28 bosons on Haldane's sphere at 2l = 13 with Coulomb repulsion

N = 28 bosons share the 14 orbitals of one Landau level on a sphere, a finite shell with l = 13/2. That is one flux quantum above the value 2l = (1/2) N − 2 of the Read–Rezayi ν = 2 state. With n_m the number of pairs of angular momentum 2l − m (m even), and Haldane's pseudopotentials V_m as coefficients,
H = 0.949 n₀ + 0.3697 n₂ + 0.2809 n₄ + 0.2424 n₆ + 0.2217 n₈ + 0.2102 n₁₀ + 0.2045 n₁₂.
These are the rounded values for 1/r (in units of e²/εℓ) in the n = 0 Landau level, with r the chord in magnetic lengths ℓ and radius √(13/2). There is no neutralizing background. Bound the ground-state energy E.

Bounds are rounded outwards (lower ones down, upper ones up), and the certificate's constant down. Gaps come from the printed numbers.

The 7 numbers n_m ≥ 0 sum to 378. Spread evenly over the pair states they give 171.44, the mean energy of all 1.8×10¹⁰ states. The occupations 4 0 0 0 11 0 0 0 0 0 10 0 0 3 of the L_z orbitals give E ≤ 147.94. An unrestricted condensate (0.2 s) gives E ≤ 150.52. Gaps to the best upper bound are given as shares of the 23.50 gained below that mean.

Minimizing ⟨H⟩ over mean n_m, under conditions that every state obeys, bounds E from below. The rank-k density multipole has the square G_k = 28 + 2 Σ R_k(m) n_m ≥ 0, where the 6j symbol in R_k(m) = 14(−1)^m{13/2 13/2 13−m; 13/2 13/2 k} makes it a polynomial in x = (13 − m)(14 − m)/97.5 − 1: R₁ = x, R₂ = (195 x² + 2 x − 65)/128.
With G₁ alone, the minimum 109.28 has n₂ = 35 and n₄ = 343, where R₁ ≈ 0.354, −0.077 and G₁ = 0. Dually, with rounded multipliers, every V_m ≥ 0.2967 + 0.2061 R₁, and Σ R_k n_m ≥ −14, so E ≥ 378·0.2967 − 14·0.2061 ≥ 109.26.
With G₁ and G₂ alone, the minimum 119.36 has n₂ ≈ 227.46, n₄ ≈ 58.68 and n₁₂ ≈ 91.86, where R₂ ≈ −0.312, −0.500, 0.938 and G₁ = G₂ = 0. Dually, again with rounded multipliers, every V_m ≥ 0.3246 + 0.1800 R₁ + 0.0598 R₂, so E ≥ 378·0.3246 − 14·0.2398 ≥ 119.34.
With G₁, …, G₃ alone, the minimum 136.19 has n₀ ≈ 35.69, n₂ ≈ 172.65, n₆ = 815/19 and n₈ ≈ 126.77, where R₃ ≈ 0.421, −0.450, 0.455, 0.231 and G₁ = G₂ = G₃ = 0.
With G₁, …, G₄ alone, the minimum 138.65 has n₀ ≈ 41.79, n₂ ≈ 151.79, n₆ ≈ 121.04, n₈ ≈ 33.68 and n₁₂ ≈ 29.70, where R₄ ≈ 0.234, −0.112, −0.128, −0.441, 0.795 and G₁ = G₂ = G₃ = G₄ = 0.
Each row gives the bound, and the multipole that its minimum violates most, both from unrounded n_m.
conditions | E ≥ | gap | worst multipole | time
G_k, k ≤ 1 | 109.28 | 165% | G₂ = −337 | <1 ms
G_k, k ≤ 2 | 119.36 | 122% | G₃ = −327 | <1 ms
G_k, k ≤ 3 | 136.19 | 50% | G₄ = −117 | <1 ms
G_k, k ≤ 4 | 138.65 | 40% | all ≥ 0 | <1 ms
Onsager's choice, subtracting the potential's own multipole expansion, gives 135.36 (gap 54%).

A rounded certificate for the full linear program subtracts
0.178 G₁ + 0.133 G₂ + 0.072 G₃ + 0.021 G₄
from H, leaving the constant −11.31200 and pair energies ≥ 0.39616. So E ≥ 378·0.39616 − 11.31200 ≥ 138.43. The best trial state's excess of 9.51 over that sits, by unrounded values, in G₁ (34%), G₂ (33%), G₃ (17%), G₄ (8%) and n₄ (6%), with the other 2% in smaller terms. The unrounded certificate, which isn't printed, proves the stronger 138.65.

In all, 138.65 ≤ E ≤ 147.94, with the lower bound from the unrounded certificate.

The mean n_m at each optimum, and the structure factor from all the unrounded n_m (uncertified):
m | x | spread evenly | linear program | best trial
0 | 0.87 | 97.20 | 41.79 | 58.47
2 | 0.35 | 82.80 | 151.79 | 122.28
4 | −0.08 | 68.40 | 0 | 39.47
6 | −0.43 | 54.00 | 121.04 | 80.00
8 | −0.69 | 39.60 | 33.68 | 47.69
10 | −0.88 | 25.20 | 0 | 6.29
12 | −0.98 | 10.80 | 29.70 | 23.80
G_k/28 for k = 1, …, 12, linear program: 0, 0, 0, 0, 1.08, 9.31, 3.98, 1.33, 0.80, 3.18, 5.21, 1.67.
Best trial: 0.64, 0.83, 0.82, 1.22, 2.08, 6.19, 2.85, 2.91, 1.89, 2.49, 4.37, 2.18.

Adding ⟨H⟩ ≤ 147.94 and extremizing each quantity proves that every ground state has 41.78 ≤ ⟨n₀⟩ ≤ 65.49, 45.18 ≤ ⟨n₂⟩ ≤ 161.30, ⟨G₆⟩ ≤ 276.78 and G₁ ≤ 52.3. As L(L + 1) = 48.75 G₁, its angular momentum is L ≤ 49, out of a possible 182.